Electrons at fillings 1/9, 2/7 and 1/2 of graphene's N = 1 Landau level, with Rytova–Keldysh screening

Spin-polarized electrons on the infinite plane are confined to graphene's N = 1 Landau level, with ν particles per flux quantum. Lengths are in magnetic lengths ℓ, and energies in e²/ℓ. The sheet is polarizable, with screening length 0.6. The pair potential is v(r) = ∫₀^∞ exp(−z) dz/√(r² + 0.36z²), with transform v̂(k) = 2π/(k(1 + 0.6k)). The level's form factor is F = 1 − (1/4)x, with x = k². We bound ε, the least interaction energy per particle less the uniform mean field, in this projected model.

Bounds are rounded outwards: lower ones and their terms down, and upper ones (the trial states' energies) up. Gaps and percentages come from the printed numbers.

The guiding centres Rⱼ have a structure factor s = ⟨|Σⱼ exp(ik·Rⱼ)|²⟩/N ≥ 0, averaged over angles and without the mean density's peak. Write x = k² and [f] = ∫s f exp(−x/2) dx. A particle has on average aₘ = 2ν − 2(−1)ᵐ + [Lₘ] ≥ 0 partners of relative angular momentum m, with Laguerre's Lₘ(x). The statistics make aₘ = 0 for even m. With U = (1 − (1/4)x)² v̂/(4π), ε = ε₀ + [U]/2, where ε₀ = −½∫U exp(−x/2) dx = −0.33326, rounded down. Since s ≥ 0, any W ≤ U has [W] ≤ [U]. A certificate is a W whose moment the constraints bound from below. Interval arithmetic proves each inequality for all x > 0.

Those are the pair constraints. For three-fermion operators O, ⟨O†O + OO†⟩ ≥ 0 gives matrix conditions on the same unknowns. T2 is for a pair with odd m and a hole with angular momentum j about it, up to some m + j. Its diagonal is aₘ/4 + [ψ] ≥ 1, where ψ = 2(i!/(i + l)!) xˡ Lᵢ⁽ˡ⁾(x)² exp(−x/2), i = min(m, j) and l = |m − j|. T1 is for three particles, up to some total angular momentum, and starts with 3a₁ + a₃ ≥ 16 − 16/(3ν).

ν = 1/9.
W = 0.243L₀ + 0.1355L₁ + 0.0714L₂ + 0.0331L₃ + 0.0135L₄ + 0.0051L₅ = 0.5016 − 0.4571x + 0.3027x²/2 − 0.1381x³/6 + 0.039x⁴/24 − 0.0051x⁵/120 ≤ U

x | 0.5 | 1.1 | 2 | 4.9 | 7 | 12.9
U | 0.3801 | 0.1538 | 0.0478 | 0.0049 | 0.0411 | 0.2184
W | 0.3081 | 0.1536 | 0.0333 | 0.0046 | 0.0107 | 0.1992

So [W] = 0.3084 − 1.0032ν + 0.1355a₁ + 0.0331a₃ + 0.0051a₅, and ε ≥ −0.33326 + 0.09846 = −0.23480.

ν = 2/7.
W = 0.1585L₀ + 0.075L₁ + 0.0338L₂ + 0.01L₃ + 0.0024L₄ + 0.0004L₅ = 0.2801 − 0.1842x + 0.0822x²/2 − 0.0236x³/6 + 0.0044x⁴/24 − 0.0004x⁵/120 ≤ U

x | 0.5 | 1 | 2.2 | 4 | 7.8 | 10 | 15 | 20.1
U | 0.3801 | 0.1758 | 0.0361 | 0 | 0.0604 | 0.1228 | 0.2937 | 0.4896
W | 0.1978 | 0.1332 | 0.0360 | −0.0073 | 0.0597 | 0.1148 | 0.2396 | 0.2299

So [W] = 0.2186 − 0.5602ν + 0.075a₁ + 0.01a₃ + 0.0004a₅, and ε ≥ −0.33326 + 0.02927 = −0.30399.

ν = 1/2. Use T2 for m = 1 and j = 4, with ψ = (1/12)x³(4 − x)² exp(−x/2). The optimum with pair constraints alone violates it, with a₁/4 + [ψ] = 0.595.
W = 0.1871L₀ + 0.109625L₁ + 0.0449L₂ + 0.0346L₃ + 0.0117L₄ − 0.0013L₆ + 0.0233ψ = 0.386625 − 0.342225x + 0.1994x²/2 − 0.0554x³/6 − 0.0078x⁴/24 + 0.0078x⁵/120 − 0.0013x⁶/720 + 0.0233ψ ≤ U

x | 0.5 | 1 | 2.4 | 5 | 7 | 10 | 18.9
U | 0.3801 | 0.1758 | 0.0268 | 0.0060 | 0.0411 | 0.1228 | 0.4423
W | 0.2416 | 0.1452 | 0.0267 | 0.0055 | −0.0100 | −0.3835 | 0.4138

So [W] ≥ 0.01755 + 0.0233(a₁/4 + [ψ] − 1) + 0.0346(3a₁ + a₃ − 16/3), and ε ≥ −0.33326 + 0.00877 = −0.32449.

Upper bounds come from Hartree–Fock states. Uniform occupation gives νε₀, and each density wave adds its direct energy less its exchange. One crystal that converged poorly is left out.

State | ν = 1/9 | ν = 2/7 | ν = 1/2
uniform occupation | −0.0370 | −0.0952 | −0.1666
stripes | −0.1803 (period 6.5) | −0.2470 (period 4.7) | −0.2806 (period 4.3)
triangular Wigner crystal | −0.2147 | −0.2762 | −0.2889
triangular crystal of 2-particle bubbles | −0.1094 | −0.2365 | −0.2848
triangular crystal of 3-particle bubbles | – | – | −0.2732

Optimized lower bounds follow, first from the pair constraints up to a given m, and last with one group of them left out.

Constraints | ν = 1/9 | ν = 2/7 | ν = 1/2 | Time
s ≥ 0 alone | −0.3333 | −0.3333 | −0.3333 | –
m ≤ 1 | −0.3035 | −0.3237 | −0.3333 | 0.05 s
m ≤ 3 | −0.2523 | −0.3049 | −0.3333 | 0.05 s
m ≤ 5 | −0.2345 | −0.3038 | −0.3333 | 0.06 s
m ≤ 7 | −0.2267 | −0.3033 | −0.3315 | 0.06 s
m ≤ 11 | −0.2215 | −0.3030 | −0.3313 | 0.07 s
m ≤ 15 | −0.2208 | −0.3028 | −0.3313 | 0.1 s
m ≤ 19 | −0.2208 | −0.3028 | −0.3313 | 0.1 s
pairs and T1 to 15 | −0.2208 | −0.3028 | −0.3205 | 0.2 s
pairs and T2 to 4 | −0.2208 | −0.3028 | −0.3303 | 0.1 s
pairs and T2 to 10 | −0.2208 | −0.2983 | −0.3178 | 0.4 s
pairs and T1 to 15 and T2 to 16 | −0.2208 | −0.2959 | −0.3167 | 1.6 s
m ≤ 19 without the statistics' zeros | −0.2208 | −0.3035 | −0.3326 | –
m ≤ 19 without aₘ ≥ 0 | −0.3300 | −0.3307 | −0.3315 | –

With gaps relative to the best trial state's gain over uniform occupation:
At ν = 1/9, −0.2208 ≤ ε ≤ −0.2147 (3.4%); T1 and T2 add nothing visible to the pair constraints.
At ν = 2/7, −0.2959 ≤ ε ≤ −0.2762 (11%); T1 and T2 close 26% of the gap that pairs leave.
At ν = 1/2, −0.3167 ≤ ε ≤ −0.2889 (23%); T1 and T2 close 34% of the gap that pairs leave.

The first amplitudes at the relaxations' optima are uncertified, and 0 means under 0.0005.

m | 1 | 3 | 5 | 7
pseudopotential Vₘ | 0.427 | 0.281 | 0.220 | 0.187
ν = 1/9: aₘ with pair constraints | 0 | 0 | 0 | 0
with T1 and T2 | 0 | 0 | 0 | 0
in the best trial state | 0 | 0.0007 | 0.01 | 0.06
ν = 2/7: aₘ with pair constraints | 0 | 0 | 2.73 | 3.58
with T1 and T2 | 0 | 0.56 | 2.49 | 1.21
in the best trial state | 0.13 | 0.90 | 1.81 | 1.74
ν = 1/2: aₘ with pair constraints | 0.17 | 4.58 | 1.73 | 0
with T1 and T2 | 0.71 | 3.19 | 2.03 | 1.28
in the best trial state | 1.18 | 2.57 | 1.99 | 1.50